Frustrated array of π junctions on the lattice of corner-sharing octahedra: moment bootstrap

On the infinite lattice of corner-sharing octahedra (the anion sites of a cubic perovskite), each site has a phase θ and an integer charge n = −i∂/∂θ. A site has 8 neighbours. With θ_ij = θ_i − θ_j,
H = ½ Σ n_i² + ½ Σ_⟨ij⟩ cos θ_ij.
Bound the ground-state energy per site, e.

Bounds and proved ranges are rounded outwards (lower ends down, upper ends up). Gaps come from the rounded bounds.

A first lower bound is an uncertainty relation. Let C + iS = −½ Σ_j exp i(θ − θ_j) around a site, so that C² + S² ≤ 16. For A = n − i(1/3)S, A†A ≥ 0 reads n² ≥ (1/3)C − (1/9)S². A site's energy is at least ½n² − ½C ≥ (1/18)C² − (1/3)C − 8/9, so e ≥ −25/18.

Trial states give the upper bounds −0.360 from a mean-field product with |⟨exp iθ⟩| = 0.80; −0.366 from a product of clusters of 4 sites.

The bootstrap works with the moments of a large periodic lattice's ground state, which stays a ground state when averaged over the space group, complex conjugation, the global phase and (θ, n) → (−θ, −n). Let 1 be a neighbour of site 0, with a prime for another such neighbour, and average over the choices. Products are Weyl-ordered. Then
e = ½⟨n²⟩ + 2⟨cos(θ₀ − θ₁)⟩.
Minimizing this under constraints that the ground state obeys gives a lower bound. For any operators O, the matrix ⟨O†O′⟩ is positive (positivity), and ⟨[H, O]⟩ = 0 (stationarity). As no O can lower the energy, the matrix G(O, O′) = ½⟨O†[H, O′] + O′†[H, O]⟩ is positive too (stability). For example,
⟨[H, n₀ exp i(θ₀ − θ₁)]⟩ = 1/4 + (7/4)⟨cos(θ₁ − θ₁′)⟩ − ⟨n₀n₁ cos(θ₀ − θ₁)⟩ + ⟨n₀² cos(θ₀ − θ₁)⟩ − ¼⟨cos(2θ₀ − 2θ₁)⟩ − (7/4)⟨cos(2θ₀ − θ₁ − θ₁′)⟩ = 0
G(n, n) = −2⟨cos(θ₀ − θ₁)⟩
G(exp(iθ), exp(iθ)) = 1/2
G(n exp(iθ), n exp(iθ)) = 1/8 + (3/2)⟨n²⟩ − 2⟨cos(θ₀ − θ₁)⟩
G(exp(iθ), n exp(iθ)) = 1/4 + ⟨n²⟩

The first rung is positivity for the operators 1, n₀, and n_j and exp ±iθ_0j for the 8 neighbours j of site 0. Later rungs add stationarity and stability, which grow with the moments in use, and these groups of operators (not counting any that the first rung has):
phases (9 operators): exp iθ within one step
doubles (16 operators): exp 2iθ_ij on bonds at site 0
kicks (50 operators): exp iθ_i times 1, n_i, n_j or exp iθ_ij on the same bonds
currents (32 operators): n_i exp ±iθ_ij there
Each dual certificate is checked in interval arithmetic. Its residual is controlled by a priori bounds from ⟨n²⟩ ≤ 4.0, which holds because e is at most the energy of n = 0.

Each row keeps the earlier constraints. Where there was a choice, the first column shows the gap that each candidate would leave, and the best was taken. Gaps to −0.366 are relative to the best trial state's gain over the state n = 0, which is 0.366.
gap if added | added | moments | largest matrix | e ≥ | gap | seconds (other candidates excluded)
– | first rung | 17 | 26 | −0.615 | 68% | 0.02
phases 68%, doubles 68%, kicks 36%, currents 36%, stationarity 68%, stability 68% | kicks | 55 | 50 | −0.499 | 36% | 0.05
phases 36%, doubles 36%, currents 36%, stationarity 36%, stability 36% | stationarity | 55 | 50 | −0.497 | 36% | 0.06
phases 36%, doubles 36%, currents 35%, stability 35% | stability | 276 | 50 | −0.493 | 35% | 0.4
phases 35%, doubles 34%, currents 32% | currents | 276 | 58 | −0.484 | 32% | 0.7
phases 32%, doubles 31% | doubles | 374 | 74 | −0.481 | 31% | 1
– | phases | 374 | 74 | −0.481 | 31% | 1
The last rung has 43 stationarity equations. Its gap is 34% without stability, 34% without currents, 34% without stationarity, 32% without kicks, 32% without doubles and still 31% without phases.

Some optimal moments of the first and last rungs follow. They are uncertified, and quantities at an optimum use their unrounded values. Extremizing a moment on the last rung, with the energy held below the best trial state's, proves a range for it. A dash marks a first-rung moment that isn't in e.
moment | first rung | last rung | proved range
⟨n²⟩ | 0.31 | 0.45 | 0.25 to 0.72
⟨cos(θ₀ − θ₁)⟩ | −0.38 | −0.35 | −0.38 to −0.24
⟨n₀n₁⟩ | – | −0.06 | −0.20 to 0.18
⟨cos(2θ₀ − 2θ₁)⟩ | – | 0.16 | −0.19 to 0.30
At the last optimum, G(exp(iθ), n exp(iθ))² ≤ G(exp(iθ), exp(iθ)) G(n exp(iθ), n exp(iθ)) reads 0.698² ≤ 0.500 × 1.50. In all, −0.481 ≤ e ≤ −0.366. Fitted to the last rung's moments, the operator A ≈ n₀ + 0.3i Σ_j sin θ_0j − 0.019i Σ_j sin 2θ_0j has ⟨A†A⟩ = 0.000050 before rounding, against 0.45 for its first term alone, so its square is a nearly tight constraint.

With kicks, stationarity, stability, currents and doubles added, at other Josephson couplings:
factor | e ≥ | trial state's e | ⟨n²⟩
1/4 | −0.045 | −0.008 | 0.02 to 0.26
1/2 | −0.164 | −0.080 | 0.06 to 0.52
2 | −1.23 | −1.07 | 0.53 to 0.99
4 | −2.87 | −2.65 | 0.92 to 1.38